Which solvable potential comes closest to a potential that changes its power?

In the continuum in three dimensions, H = −∇² + V(r) (ħ = 1, mass ½), with V(r) = 4(1 + r²)^(1/4). With n radial nodes, bound the levels (n = 0, ℓ = 1), (n = 1, ℓ = 0), (n = 0, ℓ = 2) and (n = 2, ℓ = 0) by pointwise comparison with solvable potentials. Errors, in brackets, are relative to the kinetic energy.

Bounds are rounded outwards (lower ones down, upper ones up). Errors and the gap come from the printed numbers.

Let U be V plus the centrifugal term. If U − W ≥ c everywhere, min–max puts each level above c plus W's level, and U − W ≤ c puts it below. Each c is proved in interval arithmetic, for rounded parameters. Only some of the forms tried are listed. On each side the last is the best, leaving aside any that barely improves on a simpler one. Errors are measured from the middle of the node count's interval.

For n = 0, ℓ = 1, U = 4(1 + r²)^(1/4) + 2/r², and a validated node count gives 7.3465 < E < 7.3466, with a kinetic energy near 1.22.
- The Coulomb form, W = s(s − 1)/r² − b/r, has the level −b²/(2n + 2s)². With s = 2 and b = 4.23: W = 2/r² − 4.23/r and U − W ≥ 8.086, tightest at r ≈ 1.9. Adding −(4.23/4)² ≈ −1.118 gives E ≥ 6.96 (32%).
- The Pöschl–Teller form, W = α²s(s − 1)/sinh²(αr) − α²b(b + 1) sech²(αr), has the level −α²(b − s − 2n)² if b > s + 2n. With α = 0.31, s = 1.91 and b = 6.58: W = 0.16703141/sinh²(0.31r) − 4.79312204 sech²(0.31r) and U − W ≥ 9.4208, tightest at r ≈ 1.2 and 2.8. Adding −(0.31·4.67)² ≈ −2.09584 gives E ≥ 7.324 (1.8%).
- From below, the search found no gain from moving s away from 2 in the Coulomb form.
- The oscillator form, W = s(s − 1)/r² + b²r², has the level b(4n + 2s + 1). With s = 2 and b = 0.515: W = 2/r² + 0.265225r² and U − W ≤ 4.935, tightest at r ≈ 2.2. Adding 0.515·5 ≈ 2.575 gives E ≤ 7.51 (13%).
- The trigonometric Rosen–Morse form, W = s(s − 1)α²/sin²(αr) − bα cot(αr), has the level −b²/(2n + 2s)² + α²(n + s)² inside a wall at π/α. With α = 0.47, s = 2.63 and b = 4.94: W = 0.94697621/sin²(0.47r) − 2.3218 cot(0.47r) and U − W ≤ 6.746, tightest at r ≈ 1.2 and 2.8. Adding 1.2361² − (4.94/5.26)² ≈ 0.6459 gives E ≤ 7.392 (3.7%).
- From above, the search found no gain from moving s away from 2 in the oscillator form.
The gap is 5.6%. This is how far the two best curves lie from U:
r | 0.83 | 1.4 | 2.1 | 2.9 | 3.9
probability inside r | 2% | 16% | 51% | 84% | 98%
Pöschl–Teller, below | 0.0636 | 0.0058 | 0.0133 | 0.0010 | 0.1053
trigonometric Rosen–Morse, above | 0.1844 | 0.0071 | 0.0185 | 0.0019 | 0.2267

For n = 1, ℓ = 0, U = 4(1 + r²)^(1/4), and a validated node count gives 8.1085 < E < 8.1086, with a kinetic energy near 1.39.
- Pöschl–Teller, with α = 0.31, s = 0.97 and b = 7.02: W = −0.00279651/sinh²(0.31r) − 5.41046844 sech²(0.31r) and U − W ≥ 9.6223, tightest at r ≈ 0.55 and 3.4. Adding −(0.31·4.05)² ≈ −1.5763 gives E ≥ 8.046 (4.5%).
- Oscillator, with s = 1 and b = 0.437: W = 0.190969r² and U − W ≤ 5.401, tightest at r ≈ 2.8. Adding 0.437·7 ≈ 3.059 gives E ≤ 8.46 (25%).
- Trigonometric Rosen–Morse, with α = 0.5, s = 1.68 and b = 3.66: W = 0.2856/sin²(0.5r) − 1.83 cot(0.5r) and U − W ≤ 7.006, tightest at r ≈ 0.69 and 3.5. Adding 1.34² − (3.66/5.36)² ≈ 1.329 gives E ≤ 8.34 (17%).

For n = 0, ℓ = 2, U = 4(1 + r²)^(1/4) + 6/r², and a validated node count gives 8.3047 < E < 8.3048, with a kinetic energy near 1.48.
- Coulomb, with s = 3 and b = 7.18: W = 6/r² − 7.18/r and U − W ≥ 9.435, tightest at r ≈ 2.5. Adding −(7.18/6)² ≈ −1.432 gives E ≥ 8.00 (21%).
- Pöschl–Teller, with α = 0.24, s = 2.8 and b = 9.25: W = 0.290304/sinh²(0.24r) − 5.4612 sech²(0.24r) and U − W ≥ 10.6859, tightest at r ≈ 1.8 and 3.4. Adding −(0.24·6.45)² ≈ −2.3963 gives E ≥ 8.289 (1.1%).
- Oscillator, with s = 3 and b = 0.437: W = 6/r² + 0.190969r² and U − W ≤ 5.401, tightest at r ≈ 2.8. Adding 0.437·7 ≈ 3.059 gives E ≤ 8.46 (10%).
- Trigonometric Rosen–Morse, with α = 0.34, s = 3.9 and b = 8.54: W = 1.307436/sin²(0.34r) − 2.9036 cot(0.34r) and U − W ≤ 7.7674, tightest at r ≈ 1.8 and 3.4. Adding 1.326² − (8.54/7.8)² ≈ 0.5595 gives E ≤ 8.327 (1.5%).

For n = 2, ℓ = 0, U = 4(1 + r²)^(1/4), and a validated node count gives 9.519 < E < 9.520, with a kinetic energy near 1.74.
- Pöschl–Teller, with α = 0.25, s = 0.96 and b = 9.78: W = −0.0024/sinh²(0.25r) − 6.589275 sech²(0.25r) and U − W ≥ 10.862, tightest at r ≈ 0.55 and 4.6. Adding −(0.25·4.82)² ≈ −1.45203 gives E ≥ 9.40 (6.9%).
- Oscillator, with s = 1 and b = 0.346: W = 0.119716r² and U − W ≤ 6.207, tightest at r ≈ 4.0. Adding 0.346·11 ≈ 3.806 gives E ≤ 10.02 (29%).
- Trigonometric Rosen–Morse, with α = 0.37, s = 2.03 and b = 5.73: W = 0.28624421/sin²(0.37r) − 2.1201 cot(0.37r) and U − W ≤ 8.118, tightest at r ≈ 0.81 and 4.9. Adding 1.4911² − (5.73/8.06)² ≈ 1.718 gives E ≤ 9.84 (18%).

By these comparisons, the step from (n = 0, ℓ = 1) up to (n = 1, ℓ = 0) is between 0.65 and 1.02, which proves their order.